3-state Potts model on the honeycomb lattice, with J₁, J₂, J₃ and J₅

The infinite honeycomb lattice consists of the integer points (x, y) with x − y not divisible by 3, with metric R² = x² + xy + y². Each site has one of 3 colours s, and H = Σ J δ(sᵢ, sⱼ), counting each pair once, with couplings labelled by symmetry class.

class | R² | example | pairs per site
1 | 1 | (1,0) to (0,1) | 3/2
2 | 3 | (2,0) to (0,1) | 3
3 | 4 | (−1,0) to (1,0) | 3/2
5 | 9 | (−2,0) to (1,0) | 3

Bound the ground-state energy per site, E₀, for (J₁, J₂, J₃, J₅) = (−10, 11, 7, 3), (−12, 4, −4, 1), (6, 5, 4, 1), (5, 3, −1, 1), (20, −3, 12, 7) and (20, 7, 2, −1).

With spatial averages P = ⟨δ(sᵢ, sⱼ)⟩, the energy per site is E = (3/2)J₁P₁ + 3J₂P₂ + (3/2)J₃P₃ + 3J₅P₅. An inequality that holds in every state of a small cluster can be averaged over all the cluster's symmetry images. That makes it a linear constraint on these moments in any configuration, periodic or not. Below, a, b, c, … are the values on a cluster's sites, in order, and brackets give the classes of their pairs. Each step adds a constraint that the last optimum violates, and minimizes E again. The steps were picked from a wider search, with the final certificate known.

For (−10, 11, 7, 3), E = −15P₁ + 33P₂ + (21/2)P₃ + 9P₅. Term by term, E ≥ −15 at the moments (P₁, P₂, P₃, P₅) = (1, 0, 0, 0).
On the triangle a (1,0), b (2,0), c (0,1) [ab, ac in class 1; bc in 2], weights −1, 1, 1 give ⟨Σ N²⟩ = 3 − 4P₁ + 2P₂ ≥ 1, or L₁ = 1 − 2P₁ + P₂ ≥ 0. Here N is the total weight of the sites of one colour, and 3 integers with a given sum have the least Σ N² when as equal as possible. It was −1 at the last optimum; now linear programming gives E ≥ −15/2 at (1/2, 0, 0, 0).
On the rhombus a (1,−1), b (−1,0), c (2,0), d (0,1) [ab, ac, ad, bd, cd in 2; bc in 5], unit weights give ⟨Σ N²⟩ = 4 + 10P₂ + 2P₅ ≥ 4+1+1, or L₂ = −1 + 5P₂ + P₅ ≥ 0. It was −1; now E ≥ −12/5 at (3/5, 1/5, 0, 0).
On the centred triangle a (1,−1), b (1,0), c (2,0), d (0,1) [ab, bc, bd in 1; ac, ad, cd in 2], weights 1, −1, 1, 1 give ⟨Σ N²⟩ = 4 − 6P₁ + 6P₂ ≥ 1+1, or L₃ = 1 − 3P₁ + 3P₂ ≥ 0. It was −1/5; now E ≥ −7/5 at (8/15, 1/5, 0, 0).
On the centred triangle a (−1,0), b (2,0), c (0,1), d (−1,3) [ac, bc, cd in 2; ab, ad, bd in 5], unit weights give ⟨Σ N²⟩ = 4 + 6P₂ + 6P₅ ≥ 4+1+1, or L₄ = −1 + 3P₂ + 3P₅ ≥ 0. It was −2/5; now E ≥ −1/2 at (1/2, 1/6, 0, 1/6).
The certificate is E + 1/2 = (9/4)L₂ + 5L₃ + (9/4)L₄ + (21/2)P₃, in which no term is negative. From above, a search of periodic cells suggests colour 1 at (1,0), (0,1); colour 2 at (3,1), (0,2); otherwise colour 3, with periods (2,2), (−2,4) (8-site 2×2 cell). Per cell 6 of 12, 4 of 24, 0 of 12 and 4 of 24 pairs are alike, which matches the optimum, so E₀ = −1/2.
Relative to the ordering energy (a uniformly random configuration’s energy minus this one’s), 25/2 + 1/2 = 13, the gap went 112%, 54%, 15%, 6.9%, 0, and dropping one constraint reopens it to 12% (L₂), 9.6% (L₃) or 6.9% (L₄). For general couplings the multipliers are (3J₁ + 6J₂ − 6J₅)/8 on L₂, −J₁/2 on L₃, (10J₅ − J₁ − 2J₂)/8 on L₄ and 3J₃/2 on P₃. Varying J₃ alone, the proof holds for J₃ ≥ 0.

For (−12, 4, −4, 1), E = −18P₁ + 12P₂ − 6P₃ + 3P₅. With L₁ to L₄, E ≥ −14 at (2/3, 1/3, 1, 0).
On (−1,0), (1,0), (0,1) [bc in 1; ac in 2; ab in 3], weights 1, −1, 1 give ⟨Σ N²⟩ = 3 − 2P₁ + 2P₂ − 2P₃ ≥ 1, or L₅ = 1 − P₁ + P₂ − P₃ ≥ 0. It was −1/3; now E ≥ −12 at (1, 1, 1, 0).
On (−1,0), (1,0), (2,0) [bc in 1; ab in 3; ac in 5], weights 1, −1, 1 give ⟨Σ N²⟩ = 3 − 2P₁ − 2P₃ + 2P₅ ≥ 1, or L₆ = 1 − P₁ − P₃ + P₅ ≥ 0. It was −1; now E ≥ −11 at (2/3, 1/3, 2/3, 1/3).
On a (1,0), b (2,0), c (0,1), d (2,1), e (0,2) [ab, ac, bd, ce in 1; ad, ae, bc, de in 2; be, cd in 3], weights 1, −1, −1, 1, 1 give ⟨Σ N²⟩ = 5 − 8P₁ + 8P₂ − 4P₃ ≥ 1, or L₇ = 1 − 2P₁ + 2P₂ − P₃ ≥ 0. It was −1/3; now E ≥ −10 at (2/3, 1/3, 1/3, 0).
The certificate is E + 10 = 4L₁ + 2L₆ + 4L₇ + P₅. Take colour 1 at (0,−1), (1,−1), (−1,0), (1,0), (−1,1), (0,1); colour 2 at (2,0), (4,0), (2,1), (3,1), (0,5), (1,5); otherwise colour 3, with periods (3,3), (−3,6) (18-site 3×3 cell). Per cell 18 of 27, 18 of 54, 9 of 27 and 0 of 54 pairs are alike, which matches the optimum, so E₀ = −10.
Relative to the ordering energy, −3 + 10 = 7, the gap went 57%, 29%, 14%, 0, and dropping one constraint reopens it to 14% (L₁), 29% (L₆) or 14% (L₇). As P₁ = 2/3 − (2/3)L₁ − (1/3)L₆ + (1/3)L₇ + (1/3)P₅, any configuration within ε of E₀ has 2/3 − (1/6)ε ≤ P₁ ≤ 2/3 + (1/3)ε.

For (6, 5, 4, 1), E = 9P₁ + 15P₂ + 6P₃ + 3P₅. With L₁ to L₇, E ≥ 3 at (0, 0, 0, 1).
On the rectangle a (0,−1), b (−1,0), c (1,0), d (0,1) [ab, cd in 1; ac, bd in 2; ad, bc in 3], unit weights give ⟨Σ N²⟩ = 4 + 4P₁ + 4P₂ + 4P₃ ≥ 4+1+1, or L₈ = −1 + 2P₁ + 2P₂ + 2P₃ ≥ 0. It was −1; now E ≥ 5 at (0, 1/6, 1/3, 1/6).
On the sites of L₃, unit weights give ⟨Σ N²⟩ = 4 + 6P₁ + 6P₂ ≥ 4+1+1, or L₉ = −1 + 3P₁ + 3P₂ ≥ 0. It was −1/2; now E ≥ 11/2 at (1/6, 1/6, 1/6, 1/6).
On the sites of L₇, unit weights give ⟨Σ N²⟩ = 5 + 8P₁ + 8P₂ + 4P₃ ≥ 4+4+1, or L₁₀ = −1 + 2P₁ + 2P₂ + P₃ ≥ 0. It was −1/6; now E ≥ 6 at (1/3, 1/6, 0, 1/6).
The certificate is E − 6 = (3/4)L₂ + (3/4)L₄ + (9/2)L₁₀ + (3/2)P₃. Take colour 1 where 4x − 7y ≡ 1, 2, 5, 11, 22, 28, 31, 32 mod 36; colour 2 for 4, 7, 8, 13, 14, 17, 23, 34; otherwise colour 3 (24-site cell). Per cell 12 of 36, 12 of 72, 0 of 36 and 12 of 72 pairs are alike, which matches the optimum, so E₀ = 6.
Relative to the ordering energy, 11 − 6 = 5, the gap went 60%, 20%, 10%, 0, and dropping one constraint reopens it to 5.0% (L₂), 6.0% (L₄) or 10% (L₁₀). For general couplings the multipliers are (6J₂ − 3J₁ − 6J₅)/8 on L₂, (J₁ − 2J₂ + 10J₅)/8 on L₄, 3J₁/4 on L₁₀ and (6J₃ − 3J₁)/4 on P₃. Varying J₅ alone, the proof holds for 2/5 ≤ J₅ ≤ 2.

For (5, 3, −1, 1), E = (15/2)P₁ + 9P₂ − (3/2)P₃ + 3P₅. With L₁ to L₁₀, E ≥ 3/2 at (0, 1/3, 1, 0).
On the sites of L₅, weights −1, 1, 1 give ⟨Σ N²⟩ = 3 + 2P₁ − 2P₂ − 2P₃ ≥ 1, or L₁₁ = 1 + P₁ − P₂ − P₃ ≥ 0. It was −1/3; now E ≥ 7/4 at (1/6, 1/6, 1, 1/6).
The certificate is E − 7/4 = L₄ + (9/4)L₉ + (3/4)L₁₁ + (3/4)(1 − P₃). Take colour 1 at (0,1), (2,1); colour 2 at (2,0), (0,2); otherwise colour 3, with periods (2,2), (−2,4) (8-site 2×2 cell). Per cell 2 of 12, 4 of 24, 12 of 12 and 4 of 24 pairs are alike, which matches the optimum, so E₀ = 7/4.
Relative to the ordering energy, 6 − 7/4 = 17/4, the gap went 5.9%, 0, and dropping one constraint reopens it to 5.9% (L₄), 24% (L₉) or 5.9% (L₁₁). The simpler choice of colour 1 where x − y ≡ 1, 5 mod 9; colour 2 for 4, 8; otherwise colour 3 (6-site cell) has moments (0, 1/3, 1/3, 0), so the certificate's nonzero terms are L₁₁ = 1/3 and 1 − P₃ = 2/3, and it lies (3/4)·(1/3) + (3/4)·(2/3) = 3/4 above the lower bound.

For (20, −3, 12, 7), E = 30P₁ − 9P₂ + 18P₃ + 21P₅. With L₁ to L₁₁, E ≥ −9 at (0, 1, 0, 0).
On (−1,0), (2,0), (0,1) [ac, bc in 2; ab in 5], weights 1, 1, −1 give ⟨Σ N²⟩ = 3 − 4P₂ + 2P₅ ≥ 1, or L₁₂ = 1 − 2P₂ + P₅ ≥ 0. It was −1; now E ≥ −9/2 at (0, 1/2, 0, 0).
On the sites of L₄, weights 1, 1, −1, 1 give ⟨Σ N²⟩ = 4 − 6P₂ + 6P₅ ≥ 1+1, or L₁₃ = 1 − 3P₂ + 3P₅ ≥ 0. It was −1/2; now E ≥ −1 at (0, 1/2, 0, 1/6).
On a (1,0), b (2,0), c (0,1), d (2,1), e (0,2), with [ab] for δ(a, b), add these lines, whose means follow the arrows:
  2([ab] + [ac] + [bd] + [ce]) → 8P₁
  2[bc] + [ad] + [ae] + [de] → 5P₂
  2([be] + [cd]) → 4P₃
Over 3⁵ states the least sum is 3, so L₁₄ = −3 + 8P₁ + 5P₂ + 4P₃ ≥ 0. It was −1/2; now E ≥ 1/5 at (0, 3/5, 0, 4/15).
On the regular hexagon a (1,0), b (2,0), c (0,1), d (2,1), e (0,2), f (1,2), add:
  2([ab] + [ac] + [bd] + [ce] + [df] + [ef]) → 12P₁
  [ad] + [ae] + [bc] + [bf] + [cf] + [de] → 6P₂
  2([af] + [be] + [cd]) → 6P₃
Over 3⁶ states the least sum is 4, so L₁₅ = −2 + 6P₁ + 3P₂ + 3P₃ ≥ 0. It was −1/5; now E ≥ 1 at (0, 2/3, 0, 1/3).
The certificate is E − 1 = 7L₁₃ + 4L₁₅ + 6P₁ + 6P₃. Take colour 1 where x − y ≡ 1, 4, 11, 14 mod 18; colour 2 for 5, 8, 13, 16; otherwise colour 3 (12-site cell). Per cell 0 of 18, 24 of 36, 0 of 18 and 12 of 36 pairs are alike, which matches the optimum, so E₀ = 1.
Relative to the ordering energy, 20 − 1 = 19, the gap went 53%, 29%, 11%, 4.2%, 0, and dropping one constraint reopens it to 16% (L₁₃) or 4.2% (L₁₅). The simpler choice of colour 1 where x − y ≡ 1, 5 mod 9; colour 2 for 4, 8; otherwise colour 3 (6-site cell) has moments (0, 1/3, 1/3, 0), so the certificate's nonzero term is P₃ = 1/3, and it lies 6·(1/3) = 2 above the lower bound.

For (20, 7, 2, −1), E = 30P₁ + 21P₂ + 3P₃ − 3P₅. With L₁ to L₁₅, E ≥ 5 at (0, 1/3, 1/3, 1).
On the sites of L₆, weights −1, 1, 1 give ⟨Σ N²⟩ = 3 + 2P₁ − 2P₃ − 2P₅ ≥ 1, or L₁₆ = 1 + P₁ − P₃ − P₅ ≥ 0. It was −1/3; now E ≥ 6 at (0, 1/3, 1/3, 2/3).
On a (0,−1), b (1,−1), c (−1,0), d (1,0), e (2,0), f (−1,1), g (0,1), k (0,2) [ab, ac, bd, cf, de, dg, fg, gk in 1; ad, af, bc, be, bg, cg, df, dk, eg, fk in 2; ag, bf, cd, ek in 3; ae, bk, ck, ef in a further class 4, with R² = 7; ak, ce in 5], weights −1, 1, −1, 3, 2, 1, 3, 2 give ⟨Σ N²⟩ = 30 + 52P₁ + 28P₂ − 2P₃ − 8P₅ ≥ 16+9+9, or L₁₇ = −2 + 26P₁ + 14P₂ − P₃ − 4P₅ ≥ 0. It was −1/3; now E ≥ 25/4 at (0, 1/3, 1/3, 7/12).
On a (0,−1), b (−1,0), c (1,0), d (2,0), e (0,1), f (0,2) [ab, cd, ce, ef in 1; ac, be, cf, de in 2; ae, bc, df in 3; ad, bf in 4; af, bd in 5], weights −1, −1, 1, 1, 1, 1 give ⟨Σ N²⟩ = 6 + 8P₁ − 2P₃ − 4P₅ − 4P₄ ≥ 1+1, or 2 + 4P₁ − P₃ − 2P₅ − 2P₄ ≥ 0. On a (1,−1), b (1,0), c (2,0), d (−1,1), e (0,1), f (0,2) [ab, bc, be, de, ef in 1; ac, ae, bd, bf, ce, df in 2; ad, cf in 3; af, cd in 4], weights 1, 2, 1, 1, 2, 1 give ⟨Σ N²⟩ = 12 + 24P₁ + 20P₂ + 4P₃ + 4P₄ ≥ 9+9+4, or −5 + 12P₁ + 10P₂ + 2P₃ + 2P₄ ≥ 0. Adding these two cancels P₄ and leaves L₁₈ = −3 + 16P₁ + 10P₂ + P₃ − 2P₅ ≥ 0. It was −1/2; now E ≥ 7 at (0, 1/3, 1/3, 1/3).
The certificate is E − 7 = L₉ + (3/2)L₁₀ + (3/2)L₁₈. Take colour 1 at (0,−1), (2,0), (0,1), (1,3); colour 2 at (1,0), (−1,1), (1,2), (0,4); otherwise colour 3, with periods (3,−3), (3,3) (12-site cell). Per cell 0 of 18, 12 of 36, 6 of 18 and 12 of 36 pairs are alike, which matches the optimum, so E₀ = 7.
Relative to the ordering energy, 17 − 7 = 10, the gap went 20%, 10%, 7.5%, 0, and dropping one constraint reopens it to 2.9% (L₉), 2.5% (L₁₀) or 7.5% (L₁₈). For general couplings the multipliers are J₂ − J₃ + 4J₅ on L₉, (3J₃ + 3J₅)/2 on L₁₀, −3J₅/2 on L₁₈ and (3J₁ − 6J₂ + 18J₅)/2 on P₁. Varying J₃ alone, the proof holds for 1 ≤ J₃ ≤ 3.

The searches whose results were kept took 0.6 s.